Smearing bounds for an electron gas in two bands

Point charges Z fill space on a rigid background of charge density −3/(4πr_s³), with Coulomb forces, in Hartree units. We bound the ground-state energy per particle, ε, at r_s = 0.3, 4, 10 and 100.

Species | Fixed share | Z | Principal masses | Statistics
A | 0.8 | 1 | 1 | Fermi, twelve flavours
B | 0.2 | 1 | 2, 2, 4 | Fermi, two flavours

Bounds are rounded outwards (lower ones down, upper ones up) unless marked ≈, and each species' trial energy is rounded up. Gaps come from the printed numbers.

Following Lieb and Narnhofer, smear each charge over a radius R, with a share Q(y) of it within yR. By Newton's theorem that lowers the repulsion, and with the self-energies Z²α/R added the electrostatic energy is positive. Here α = (1 + ∫₀¹Q²/y² dy)/2. The background costs ZβR²/(2r_s³) more, with β = ∫₀¹y² dQ. The best R = r_s∛(Zα/β) bounds the potential energy by −cZ^(5/3)/r_s, where c = (3/2)∛(α²β).

(a) The density ∝ (1 + 4y) has Q = (1/4)y³ + (3/4)y⁴, so Q²/y² = (1/16)y⁴ + (3/8)y⁵ + (9/16)y⁶. Then 2α = 1 + 1/80 + 1/16 + 9/112 = 647/560, and β = 3/20 + 1/2 = 13/20. So ∛(α/β) = 0.9614 and c ≤ 0.9013.

(b) The density ∝ (1 + 4y³)(1 − y⁴)/y² has Q = (10/13)y + (10/13)y⁴ − (2/13)y⁵ − (5/13)y⁸, so Q²/y² = 100/169 + (200/169)y³ − (40/169)y⁴ + (100/169)y⁶ − (140/169)y⁷ + (4/169)y⁸ − (100/169)y¹⁰ + (20/169)y¹¹ + (25/169)y¹⁴. Then 2α = 1 + 100/169 + 50/169 − 8/169 + 100/1183 − 35/338 + 4/1521 − 100/1859 + 5/507 + 5/507 = 419227/234234, and β = 10/39 + 20/39 − 10/91 − 4/13 = 32/91. So ∛(α/β) = 1.365 and c ≤ 0.9832.

(c) The density ∝ (1 + 3y³)(1 − y)/y² has Q = (20/13)y − (10/13)y² + (15/13)y⁴ − (12/13)y⁵, so Q²/y² = 400/169 − (400/169)y + (100/169)y² + (600/169)y³ − (60/13)y⁴ + (240/169)y⁵ + (225/169)y⁶ − (360/169)y⁷ + (144/169)y⁸. Then 2α = 1 + 400/169 − 200/169 + 100/507 + 150/169 − 12/13 + 40/169 + 225/1183 − 45/169 + 16/169 = 9229/3549, and β = 20/39 − 5/13 + 10/13 − 60/91 = 5/21. So ∛(α/β) = 1.761 and c ≤ 1.1076.

The uniform ball has α = β = 3/5 and c = 9/10, the best of these. Ideal Fermi seas, with the masses' geometric mean, bound the kinetic energy by (0.8 × 0.28838 + 0.2 × 0.14996)/r_s² ≈ 0.26070/r_s². From above, fermions take the best of a Fermi sea, a polarized one and a polarized determinant of Gaussians on a bcc lattice. The species are either mixed but independent, or apart in neutral domains, and the table has each one's energy per particle.

r_s | 0.3 | 4 | 10 | 100
ε ≥, (a) | −0.108 | −0.2091 | −0.08753 | −0.008987
ε ≥, (b) | −0.381 | −0.2296 | −0.09572 | −0.009806
ε ≥, (c) | −0.796 | −0.2607 | −0.10816 | −0.011050
ε ≥, uniform balls | −0.104 | −0.2088 | −0.08740 | −0.008974
A mixed | 2.425 (sea) | −0.0404 (sea) | −0.04110 (crystal) | −0.006970 (crystal)
B mixed | 0.783 (sea) | −0.0771 (crystal) | −0.03870 (crystal) | −0.004805 (crystal)
ε ≤, mixed | 2.097 | −0.0477 | −0.04062 | −0.006537
A apart | 2.878 (sea) | −0.0421 (sea) | −0.04255 (crystal) | −0.007457 (crystal)
B apart | 3.361 (sea) | −0.1039 (crystal) | −0.05903 (crystal) | −0.007990 (crystal)
ε ≤, apart | 2.975 | −0.0544 | −0.04584 | −0.007563
best gap/(0.9/r_s) | 73% | 69% | 46% | 16%